The best shape of cluster for the ionic Hubbard model on the honeycomb bilayer at n = 1

Spin-½ electrons move on an infinite two-dimensional lattice with sites A, B, C and D in each cell. Each cell's bonds, with the far end's cell offset in brackets, are of two types:
  α: A–B, C–D, B–A(1,0), D–C(1,0), B–A(0,1), D–C(0,1)
  β (between the layers): A–C, B–D
Each site has four bonds.

  H = −Σ_bonds t T_ij + Σ_sites [(U/2) q_i² + ε q_i],

with T_ij = Σ_σ (c†_iσ c_jσ + h.c.) and q_i = n_i − 1. Here t = 1 and U = 12; ε = 3 on A and D; ε = −3 on B and C. There is n = 1 electron per site, and e is the ground-state energy per site.

Which of these clusters of four sites gives the highest lower bound on e? Sites are named by position, so B10 is site B of cell (1,0).
  (a) A00 C00 D00 C01
  (b) A00 B00 C00 A01
  (c) A00 B00 D00 C01
  (d) A00 B00 D00 A01
  (e) B00 C00 D00 C01
  (f) A00 B00 C00 D00

Bounds are rounded outwards (lower ones down, upper ones up). Gaps come from the printed numbers.

Averaging a ground state over the lattice's symmetries keeps its energy and gives equivalent terms equal means. The equivalent sites are A ~ D and B ~ C. So if a cluster operator h has the same total coefficient, for each type of term, as one cell of H − μ Σ q_i, then 4e = ⟨h⟩, which is at least the lowest level λ of h over all sectors of particle number and Sᶻ. Each bound has its own best μ, and a cluster's means refer to a mixture of the lowest states of h with the right density. A cell has six α bonds and two β bonds, so with the sites numbered as listed, equal weights are:
cluster | bonds | shape | weight of a bond (α, β) | of a site (A, B)
(a) | α 23 34, β 12 | path | 3, 2 | 1, 1
(b) | α 12 24, β 13 | path | 3, 2 | 1, 1
(c) | α 12 34, β 23 | path | 3, 2 | 1, 1
(d) | α 12 24, β 23 | star | 3, 2 | 2/3, 2
(e) | α 23 34, β 13 | star | 3, 2 | 2, 2/3
(f) | α 12 34, β 13 24 | 4-ring | 3, 1 | 1, 1

Upper bounds come from trial states. Uncorrelated sites, filled at random so as to minimize just the on-site terms, have energy 0. A Hartree–Fock state (local spins up to 0.46, hardly any net spin) gives e ≤ −0.4004. Separate strips holding 7/8 of the bonds, in matrix-product states of bond dimension 120, give e ≤ −0.4072. A gap is the distance from a lower bound to −0.4072, relative to the energy 0.4072 gained over the uncorrelated sites.

Each bound is at its best μ. N lists the particle numbers in one optimal mixture, with uncertified probabilities.
cluster | equal weights | optimized weights | gap | N | seconds
(a) | −1.3549 | −1.1868 | 191% | 4 | 0.1
(b) | −1.3549 | −1.1868 | 191% | 4 | <0.1
(c) | −1.5404 | −1.5261 | 275% | 4 | <0.1
(d) | −0.9523 | −0.9342 | 129% | 3 (0.19), 4 (0.81) | 0.1
(e) | −0.9523 | −0.9342 | 129% | 4 (0.81), 5 (0.19) | <0.1
(f) | −1.4564 | −1.4564 | 258% | 4 | <0.1

Clusters (d) and (e) tie for best either way. More bonds do not settle it: (f) has 4, against 3 in (d).

The weights of (c), at μ = 0, round to
  h = −3 T_12 − 3 T_34 − 2 T_23 + 1.94 q_1² + 10.06 q_3² + 10.06 q_2² + 1.94 q_4² + 0.7 q_1 + 5.3 q_3 − 5.3 q_2 − 0.7 q_4.
With 0, 1, 2, … electrons the lowest levels are about 24.00, 7.68, 0.23, −3.25, −6.104, −3.25, 0.23, 7.68, 24.00. The proved minimum gives e ≥ −6.1042/4 ≥ −1.5261.

For (d), at μ = −1.91, h is the sum over rows of the coefficient times the average of the operators.
operators | equal share | mean at equal shares (uncertified) | optimized coefficient, rounded
q_i² on A and D, total 12:
  q_1², q_4² | 2/3 | 0.20 | 9.83
  q_3² | 1/3 | 0.05 | 2.17
q_i on A and D, total 9.82:
  q_1, q_4 | 2/3 | −0.14 | 7.98
  q_3 | 1/3 | −0.02 | 1.84
The terms that leave no choice add −6(T_12 + T_24)/2 − 2 T_23 + 12 q_2² − 2.18 q_2.
The levels are about 16.36, 0.70, −3.57, −3.740, −3.737, 0.19, 7.26, 17.78, 31.64. The proved minimum gives e ≥ −3.7396/4 = −0.9349. A separate certificate, not shown, has less rounded coefficients, and its own minimum over all particle numbers gives −0.9342. Equal weights let ⟨q_1²⟩ exceed ⟨q_3²⟩ by 0.15, and the optimum brings both to about 0.15.

The gap 0.5270 of (d) splits among the terms of H by the difference of their uncertified means:
term | coefficient per site | mean in the bound | in the best trial state | part of the gap
T_ij on α bonds | −1.5 | 0.91500 | 0.35150 | 0.845
T_ij on β bonds | −0.5 | 0.60563 | 0.41501 | 0.095
q_i² on A and D | 3 | 0.14676 | 0.08530 | −0.184
q_i² on B and C | 3 | 0.19625 | 0.08532 | −0.333
q_i on A and D | 1.5 | −0.09595 | −0.06145 | 0.052
q_i on B and C | −1.5 | 0.09595 | 0.06145 | 0.052

Two shapes can share H, each adding its own λ. Pairing (d) with (e) gives −0.8959, and pairing it with (a), (b), (c) or (f) gains nothing at this precision.

Result: −0.8959 ≤ e ≤ −0.4072, a gap of 120%. The lower bound comes from pairing (d) with (e), by a separate certificate that is not shown. The best mean-field energy found, −0.4004, is too high by 0.0068 to 0.4955.

With U set to zero, the optimized bounds become (a) −4.1232, (b) −4.1232, (c) −4.3589, (d) −3.8079, (e) −3.8079 and (f) −4.3028, so the lead is unchanged.